Testing nine moments of four fermion modes

The c are fermion operators, and n = c†c. Does any state have these means?
  (a) ⟨n₂⟩ = 0.9, ⟨n₃⟩ = 0.15, ⟨n₄⟩ = 0.85, ⟨n₁n₃⟩ = 0.05, ⟨n₂n₃⟩ = 0.05, ⟨n₂n₄⟩ = 0.8, ⟨n₂c†₁c₃⟩ = −0.05, ⟨n₄c†₁c₃⟩ = 0, ⟨n₄c†₂c₃⟩ = −0.2
  (b) ⟨n₂⟩ = 0.76, ⟨n₃⟩ = 0.56, ⟨n₄⟩ = 0.24, ⟨n₁n₃⟩ = 0.04, ⟨n₂n₃⟩ = 0.36, ⟨n₂n₄⟩ = 0.04, ⟨n₂c†₁c₃⟩ = −0.36, ⟨n₄c†₁c₃⟩ = 0.08, ⟨n₄c†₂c₃⟩ = 0.08
  (c) ⟨n₂⟩ = 0.1, ⟨n₃⟩ = 0.3, ⟨n₄⟩ = 0.5, ⟨n₁n₃⟩ = 0.05, ⟨n₂n₃⟩ = 0.05, ⟨n₂n₄⟩ = 0.05, ⟨n₂c†₁c₃⟩ = −0.1, ⟨n₄c†₁c₃⟩ = −0.3, ⟨n₄c†₂c₃⟩ = −0.1
  (d) ⟨n₂⟩ = 0.14, ⟨n₃⟩ = 0.74, ⟨n₄⟩ = 0.6, ⟨n₁n₃⟩ = 0.36, ⟨n₂n₃⟩ = 0.04, ⟨n₂n₄⟩ = 0.1, ⟨n₂c†₁c₃⟩ = 0.1, ⟨n₄c†₁c₃⟩ = 0.42, ⟨n₄c†₂c₃⟩ = −0.2

(a) For A = x₁·c†₁c₃ + x₂·n₂ + x₃·c†₃c₂ + x₄·n₄ with real x, every state has ⟨A†A⟩ = xᵀMx ≥ 0 (the G condition). Here Mᵢⱼ is the real part of ⟨Oᵢ†Oⱼ⟩, for the operators O in A. The given means are real, so the adjoint of each operator has the same mean:
  M₁₁ = ⟨n₃⟩ − ⟨n₁n₃⟩; M₁₂ = ⟨n₂c†₁c₃⟩; M₁₃ = 0; M₁₄ = ⟨n₄c†₁c₃⟩
  M₂₂ = ⟨n₂⟩; M₂₃ = 0; M₂₄ = ⟨n₂n₄⟩
  M₃₃ = ⟨n₂⟩ − ⟨n₂n₃⟩; M₃₄ = ⟨n₄c†₂c₃⟩
  M₄₄ = ⟨n₄⟩
With the given numbers, M = [[0.1, −0.05, 0, 0], [−0.05, 0.9, 0, 0.8], [0, 0, 0.85, −0.2], [0, 0.8, −0.2, 0.85]]. No principal 2 × 2 minor is negative. Completing squares,
  20xᵀMx = (1/2)(2x₁ − x₂)² + (1/17)(17x₃ − 4x₄)² + (1/70)(35x₂ + 32x₄)² + (851/595)x₄².

No square has a negative coefficient, which proves nothing by itself. But the means are those of |1100⟩ − |1010⟩ + |0110⟩ + 4|0101⟩ − |0011⟩ (created in the order of the modes), of squared norm 20.

(b) With the given numbers, M = [[0.52, −0.36, 0, 0.08], [−0.36, 0.76, 0, 0.04], [0, 0, 0.4, 0.08], [0.08, 0.04, 0.08, 0.24]]. Completing squares,
  25xᵀMx = (2/5)(5x₃ + x₄)² + (1/13)(13x₁ − 9x₂ + 2x₄)² + (1/2158)(166x₂ + 31x₄)² + (4023/830)x₄².

The means pass, and are those of 3|1100⟩ + |1010⟩ + |1001⟩ + 3|0110⟩ + |0101⟩ + 2|0011⟩, of squared norm 25.

(c) With the given numbers, M = [[0.25, −0.1, 0, −0.3], [−0.1, 0.1, 0, 0.05], [0, 0, 0.05, −0.1], [−0.3, 0.05, −0.1, 0.5]]. Completing squares,
  20xᵀMx = (x₃ − 2x₄)² + (1/2)(−2x₁ + 2x₂ + x₄)² + (1/3)(3x₁ − 5x₄)² − (17/6)x₄².

The squared forms are independent, so a negative coefficient makes xᵀMx negative for some x, and no state has these means. For example, A = n₂ + n₄ + c†₁c₃ + 2c†₃c₂ demands 5⟨n₂⟩ + ⟨n₃⟩ + ⟨n₄⟩ − ⟨n₁n₃⟩ − 4⟨n₂n₃⟩ + 2⟨n₂n₄⟩ + 2⟨n₂c†₁c₃⟩ + 2⟨n₄c†₁c₃⟩ + 4⟨n₄c†₂c₃⟩ ≥ 0, but 5·0.1 + 0.3 + 0.5 − 0.05 − 4·0.05 + 2·0.05 + 2·(−0.1) + 2·(−0.3) + 4·(−0.1) = −0.05.

(d) With the given numbers, M = [[0.38, 0.1, 0, 0.42], [0.1, 0.14, 0, 0.1], [0, 0, 0.1, −0.2], [0.42, 0.1, −0.2, 0.6]]. Completing squares,
  50xᵀMx = 5(x₃ − 2x₄)² + (1/7)(5x₁ + 7x₂ + 5x₄)² + (1/315)(122x₁ + 45x₄)² − (1432/45)x₁².

No state has these means: A = −n₄ + c†₁c₃ − c†₃c₂ demands ⟨n₂⟩ + ⟨n₃⟩ + ⟨n₄⟩ − ⟨n₁n₃⟩ − ⟨n₂n₃⟩ − 2⟨n₄c†₁c₃⟩ + 2⟨n₄c†₂c₃⟩ ≥ 0, but 0.14 + 0.74 + 0.6 − 0.36 − 0.04 − 2·0.42 + 2·(−0.2) = −0.16.